Envelope bounds from Coulomb and oscillator tangents

(a) A particle in four dimensions has H = −∇² + V with V = r + ln r (ħ²/2m = 1). E(n, ℓ) is the level with n radial nodes and angular momentum ℓ. Enclose E(0, 1), E(0, 2) and E(1, 2).
(b) As in (a), with V = r + 8 ln r.

Bounds are rounded outwards (lower ones down, upper ones up). Percentage gaps come from the rounded numbers as printed.

(a) Here V′ = 1 + 1/r, and
  (r²V′)′ = 1 + 2r ≥ 0
  (V′/r)′ = −2/r³ − 1/r² ≤ 0
So V is convex in −1/r and concave in r². It lies above each tangent A − Z/r, with levels A − Z²/(2n + 2ℓ + 3)², and below each tangent B + ω²r², with levels B + ω(4n + 2ℓ + 4).

E(0, 1). The best Coulomb contact solves r³V′ = 25/2, near r = 2.03. At r = 2, Z = r²V′ = 6 and A = V + rV′ = 5 + ln 2, so E ≥ 5 + ln 2 − (6/5)² = 89/25 + ln 2 > 4.25. For the oscillator r³V′ = 18 near 2.33. At r = 5/2, ω² = V′/(2r) = 7/25 and B = V − rV′/2 = 3/4 + ln(5/2), so E ≤ 3/4 + ln(5/2) + 6√(7/25) < 4.85.

E(0, 2). The best Coulomb contact solves r³V′ = 49/2, near r = 2.61. At r = 5/2, Z = r²V′ = 35/4 and A = V + rV′ = 6 + ln(5/2), so E ≥ 6 + ln(5/2) − (5/4)² = 71/16 + ln(5/2) > 5.35. For the oscillator r³V′ = 32 near 2.87. At r = 3, ω² = V′/(2r) = 2/9 and B = V − rV′/2 = 1 + ln 3, so E ≤ 1 + ln 3 + 8√(2/9) = 1 + 8√2/3 + ln 3 < 5.87.

E(1, 2). The best Coulomb contact solves r³V′ = 81/2, near r = 3.13. At r = 3, Z = r²V′ = 12 and A = V + rV′ = 7 + ln 3, so E ≥ 7 + ln 3 − (4/3)² = 47/9 + ln 3 > 6.32. For the oscillator r³V′ = 72 near 3.85. At r = 4, ω² = V′/(2r) = 5/32 and B = V − rV′/2 = 3/2 + ln 4, so E ≤ 3/2 + ln 4 + 12√(5/32) < 7.63.

The bounds, and their gap as a share of the state's kinetic energy, are
level | lower | upper | numerical (uncertified) | kinetic energy (uncertified) | gap
E(0, 1) | 4.25 | 4.85 | 4.636 | 1.63 | 37%
E(0, 2) | 5.35 | 5.87 | 5.700 | 1.90 | 27%
E(1, 2) | 6.32 | 7.63 | 7.244 | 2.34 | 56%

(b) Here V′ = 1 + 8/r, and
  (r²V′)′ = 8 + 2r ≥ 0
  (V′/r)′ = −16/r³ − 1/r² ≤ 0
So V is convex in −1/r and concave in r².

E(0, 1). The best Coulomb contact solves r³V′ = 25/2, near r = 1.17. At r = 6/5, Z = r²V′ = 276/25 and A = V + rV′ = 52/5 + 8 ln(6/5), so E ≥ 52/5 + 8 ln(6/5) − (276/125)² > 6.98. For the oscillator r³V′ = 18 near 1.38. At r = 3/2, ω² = V′/(2r) = 19/9 and B = V − rV′/2 = 8 ln(3/2) − 13/4, so E ≤ 8 ln(3/2) − 13/4 + 6√(19/9) < 8.72.

E(0, 2). The best Coulomb contact solves r³V′ = 49/2, near r = 1.60. At r = 5/3, Z = r²V′ = 145/9 and A = V + rV′ = 34/3 + 8 ln(5/3), so E ≥ 34/3 + 8 ln(5/3) − (145/63)² > 10.12. For the oscillator r³V′ = 32 near 1.81. At r = 5/3, ω² = V′/(2r) = 87/50 and B = V − rV′/2 = 8 ln(5/3) − 19/6, so E ≤ 8 ln(5/3) − 19/6 + 8√(87/50) < 11.48.

E(1, 2). The best Coulomb contact solves r³V′ = 81/2, near r = 2.01. At r = 2, Z = r²V′ = 20 and A = V + rV′ = 12 + 8 ln 2, so E ≥ 12 + 8 ln 2 − (20/9)² = 572/81 + 8 ln 2 > 12.60. For the oscillator r³V′ = 72 near 2.61. At r = 5/2, ω² = V′/(2r) = 21/25 and B = V − rV′/2 = 8 ln(5/2) − 11/4, so E ≤ 8 ln(5/2) − 11/4 + 12√(21/25) < 15.58.

The bounds, and their gap as a share of the state's kinetic energy, are
level | lower | upper | numerical (uncertified) | kinetic energy (uncertified) | gap
E(0, 1) | 6.98 | 8.72 | 7.822 | 4.67 | 37%
E(0, 2) | 10.12 | 11.48 | 10.787 | 4.88 | 28%
E(1, 2) | 12.60 | 15.58 | 14.214 | 5.23 | 57%